A Delsarte–Yudin test of the axes through the matrices of PGL(2, 5) as a ground state of 1/r⁴ on ℝP²⁴

N = 120 undirected axes in ℝ²⁵ act as classical particles. Two at an angle θ have the distance r = sin θ. The energy E sums 1/r⁴ over all 7140 pairs, and E₀ is its minimum. The candidate is the axes through the Möbius maps of the projective line over GF(5), as orthogonal 5×5 matrices on the vectors of zero sum, scaled to unit Frobenius norm.

Bounds are rounded outwards (lower ones down, upper ones up). Unlike other decimals, differences from a bound (also as percentages) use its printed value.

If g⁻¹g′ fixes j points, the inner product of g and g′ is (j − 1)/5. Besides the identity, the group has 50 elements with j = 0, 24 elements with j = 1, 45 elements with j = 2. For axes these inner products are squared.

With t = cos²θ, a pair has f(t) = 1/(1 − t)². The zonal polynomials of ℝP²⁴ are P₁ = (25t − 1)/24, P₂ = (261t² − 54t + 1)/208, P₃ = (9889t³ − 4495t² + 435t − 5)/5824, … Decimals are calculated from unrounded values, and then rounded.
t | partners n | f | P₁ | P₂ | P₃
0 | 24 | 1 | −1/24 | 1/208 | −5/5824
1/25 | 95 | 625/576 | 0 | −29/8125 | 1426/1421875
So E/N = ½ Σ n f = 73199/1152. The candidate's structure factors S_k = 1 + Σ n P_k are S₁ = 0, S₂ = 2523/3250, S₃ = 1.0747, so it's a 1-design. Any configuration's S_k are sums of squares, and for h = Σ c_k P_k,
2E/N = 120c₀ − h(1) + Σ n (f − h) + Σ_(k≥1) c_k S_k.
A bound needs h ≤ f and c₁, c₂, … ≥ 0.

Interpolating f at its own 0, 1/25, 1/25 gives Newton coefficients 1, 1225/576, 23125/6912, and h = 17023/15552 + (21529/8352) P₁ + (300625/112752) P₂. It proves E₀/N ≥ 62.505, and misses the candidate by (c₂S₂)/2 ≈ 1.0.

With S₁ = 0 the 119 partners have the mean t = 19/595, so Jensen's inequality suggests a tangent nearby. At t = 1/30, f = 900/841 and f′ = 54000/24389, so the tangent is h = 26460/24389 + (51840/24389) P₁. The slack f − h = (900/24389)(t − 1/30)²(89 − 60t)/(1 − t)² is nonnegative on [0, 1). Hence E₀/N ≥ (120c₀ − h(1))/2 = (120 × 26460/24389 − 2700/841)/2, and
63.4896 ≤ E₀/N ≤ 63.5408.

These bounds differ by 0.0512, which is 2.9% of the 1.77 saved over random positions. Of the slack, 85.7% comes from t = 0 and 14.3% from t = 1/25. The candidate is not a ground state: numerical descent reaches a verified E/N ≤ 63.5358, which is below the candidate's E/N by 0.0050, or 9.8% of the gap. So 63.4896 ≤ E₀/N ≤ 63.5358.